A sum of squares for a compass model in a field on an infinite decorated chain of three sites per cell

Each site has a spin ½ with Pauli matrices X, Y, Z, and a string is a product of these. H is the sum of h over all shifts of the site numbers by multiples of 3. Enclose the ground-state energy per cell, e₀, for
  (a) h = −X₁X₃ − Z₁Z₄ − Z₂Z₃ − Z₁ − Z₂ − Z₃
  (b) h = −X₁X₃ − Z₁Z₄ − Z₂Z₃ − X₁ − X₂ − X₃
  (c) h = 3X₁X₃ + 3Z₁Z₄ + 2Z₂Z₃ − Y₁ − Y₂ − Y₃

Bounds are rounded outwards (lower ones down, upper ones up). Unless stated otherwise, percentages come from the rounded numbers as printed.

(a) Giving each term its own lowest eigenvalue, e₀ ≥ −6. The aim is to write the energy as a constant plus squares A†A, whose means cannot be negative. H is unchanged by shifts. Average the ground state over them, and write ≃ between operators that then have equal means. In A†A, two strings with real coefficients leave a cross term only if they commute, and a relative factor i reverses that. Take
  A₁ = 5 − X₁X₃ − 2Z₁Z₄ − 3Z₁
    A₁² = 39 − 10X₁X₃ − 20Z₁Z₄ − 30Z₁ + 12Z₄ ≃ 39 − 10X₁X₃ − 20Z₁Z₄ − 18Z₁
  A₂ = 2 + 2Z₂ − 4Z₃ + iX₁Y₃
    A₂†A₂ = 25 + 8Z₂ − 16Z₃ − 16Z₂Z₃ − 8X₁X₃
Let W = 4A₁² + 5A₂†A₂, and compare it with the energy term by term:
operator | coefficient in W | in 80h
X₁X₃ | 4·(−10) + 5·(−8) = −80 | −80
Z₁Z₄ | 4·(−20) = −80 | −80
Z₂Z₃ | 5·(−16) = −80 | −80
Z₁ | 4·(−18) = −72 | −80
Z₂ | 5·8 = 40 | −80
Z₃ | 5·(−16) = −80 | −80
1 | 4·39 + 5·25 = 281 | 0
So 80h ≃ W − 281 − 8Z₁ − 120Z₂. As ⟨W⟩ ≥ 0 and no string's mean exceeds 1 in size, e₀ ≥ (−281 − 8 − 120)/80 = −5.1125.

For an upper bound, start from the state with Z₁ = Z₂ = Z₃ = 1, repeated every three sites. With c = cos θ and s = sin θ, U = exp(iθG/2) has U†PU = cP + i·sPG if P anticommutes with G. Apply U, with all its repeats, for
  G = X₁Y₃, c₁ = 40/41, s₁ = −9/41
Only products of the fixed strings have nonzero means in the starting state, so ⟨X₁X₃⟩ = −s₁ = 9/41, ⟨Z₁Z₄⟩ = c₁² = 1600/1681, ⟨Z₂Z₃⟩ = ⟨Z₁⟩ = ⟨Z₃⟩ = c₁ = 40/41, ⟨Z₂⟩ = 1. This gives ⟨h⟩ = −9/41 − 1600/1681 − 40/41 − 40/41 − 1 − 40/41 = −8570/1681 ≤ −5.0981.

Hence −5.1125 ≤ e₀ ≤ −5.0981, a gap of 0.28% of the trial energy's depth below the spectrum's mean (at 0). A ring of 12 sites gives −5.099 (uncertified). Of the unrounded lower bound's slack in that ring, in shares rounded to add up, the squares in turn hold 61%, 24%, and the leftover terms 15%.

(b) Term by term, e₀ ≥ −6. Average as before. Take
  A₁ = 2 − X₁X₃ − Z₁Z₄ − X₁
    A₁² = 7 − 4X₁X₃ − 4Z₁Z₄ − 4X₁ + 2X₃
  A₂ = 5 − 2Z₂Z₃ − 2X₂ − 3X₃
    A₂² = 42 − 20Z₂Z₃ − 20X₂ − 30X₃ + 12X₂X₃
Let W = 5A₁² + A₂²:
operator | in W | in 20h
X₁X₃ | 5·(−4) = −20 | −20
Z₁Z₄ | 5·(−4) = −20 | −20
Z₂Z₃ | −20 | −20
X₁ | 5·(−4) = −20 | −20
X₂ | −20 | −20
X₃ | 5·2 − 30 = −20 | −20
X₂X₃ | 12 | 0
1 | 5·7 + 42 = 77 | 0
So 20h ≃ W − 77 − 12X₂X₃. Thus e₀ ≥ (−77 − 12)/20 = −4.45.

For an upper bound, take these blocks side by side (unnormalized, with Z = 1 on ↑), repeated every six sites:
  4|↑↑⟩ + 3|↑↓⟩ + 3|↓↑⟩ + 4|↓↓⟩ on sites 2 and 3, with ⟨X₂⟩ = ⟨X₃⟩ = 24/25, ⟨Z₂Z₃⟩ = 7/25
  4|↑↑⟩ + 3|↑↓⟩ + 3|↓↑⟩ + 4|↓↓⟩ on sites 4 and 7, with ⟨X₄⟩ = ⟨X₇⟩ = 24/25, ⟨Z₄⟩ = ⟨Z₇⟩ = 0, ⟨Z₄Z₇⟩ = 7/25
  3|↑↑⟩ + 2|↑↓⟩ + 2|↓↑⟩ + 3|↓↓⟩ on sites 5 and 6, with ⟨X₅⟩ = ⟨X₆⟩ = 12/13, ⟨Z₅Z₆⟩ = 5/13
A term's mean is the product of its parts' means in the blocks. The terms of h and of its shift by 3 give e₀ ≤ [−(24/25)·(24/25) − 7/25 − 24/25 − 24/25 − 24/25 − (24/25)·(12/13) − 7/25 − 5/13 − 24/25 − 12/13 − 12/13]/2 ≤ −4.2192.

Hence −4.45 ≤ e₀ ≤ −4.2192, a gap of 5.5% of the trial energy's depth below the spectrum's mean (at 0). A ring of 12 sites gives −4.304. The squares hold 92%, 8%, and the leftover terms 0%.

(c) Term by term, e₀ ≥ −11. Average as before. Take
  A₁ = 2 + 3Z₂Z₃ + 2iX₂Z₃
    A₁†A₁ = 17 + 12Z₂Z₃ − 12Y₂
  A₂ = 5 + 3X₁X₃ + 3Z₂Z₃ − 3Y₃
    A₂² = 52 + 30X₁X₃ + 30Z₂Z₃ − 30Y₃
  A₃ = 4X₁ + 2X₃ − iZ₁ − 3iY₁Z₄
    A₃†A₃ = 30 + 16X₁X₃ − 8Y₁ + 24Z₁Z₄
Let W = 10A₁†A₁ + 4A₂² + 15A₃†A₃:
operator | in W | in 120h
X₁X₃ | 4·30 + 15·16 = 360 | 360
Z₁Z₄ | 15·24 = 360 | 360
Z₂Z₃ | 10·12 + 4·30 = 240 | 240
Y₁ | 15·(−8) = −120 | −120
Y₂ | 10·(−12) = −120 | −120
Y₃ | 4·(−30) = −120 | −120
1 | 10·17 + 4·52 + 15·30 = 828 | 0
So 120h ≃ W − 828. As ⟨W⟩ ≥ 0, e₀ ≥ −69/10 = −6.9.

For an upper bound, take these blocks side by side, repeated every six sites:
  4|↑↑⟩ + i|↑↓⟩ − |↓↓⟩ on sites 1 and 3, with ⟨Y₁⟩ = 1/9, ⟨Z₁⟩ = 8/9, ⟨Y₃⟩ = 4/9, ⟨Z₃⟩ = 7/9, ⟨X₁X₃⟩ = −4/9
  −i|↑⟩ + 3|↓⟩ on site 2, with ⟨Y₂⟩ = 3/5, ⟨Z₂⟩ = −4/5
  |↑↑⟩ + i|↓↑⟩ − 4|↓↓⟩ on sites 4 and 6, with ⟨Y₄⟩ = 1/9, ⟨Z₄⟩ = −8/9, ⟨Y₆⟩ = 4/9, ⟨Z₆⟩ = −7/9, ⟨X₄X₆⟩ = −4/9
  3|↑⟩ + i|↓⟩ on site 5, with ⟨Y₅⟩ = 3/5, ⟨Z₅⟩ = 4/5
The terms of h and of its shift by 3 give e₀ ≤ [3·(−4/9) + 3·(8/9)·(−8/9) + 2·(−4/5)·(7/9) − 1/9 − 3/5 − 4/9 + 3·(−4/9) + 3·(−8/9)·(8/9) + 2·(4/5)·(−7/9) − 1/9 − 3/5 − 4/9]/2 = −824/135 ≤ −6.1037.

Hence −6.9 ≤ e₀ ≤ −6.1037, a gap of 13% of the trial energy's depth below the spectrum's mean (at 0). A ring of 12 sites gives −6.485. The squares hold 10%, 12%, 78%.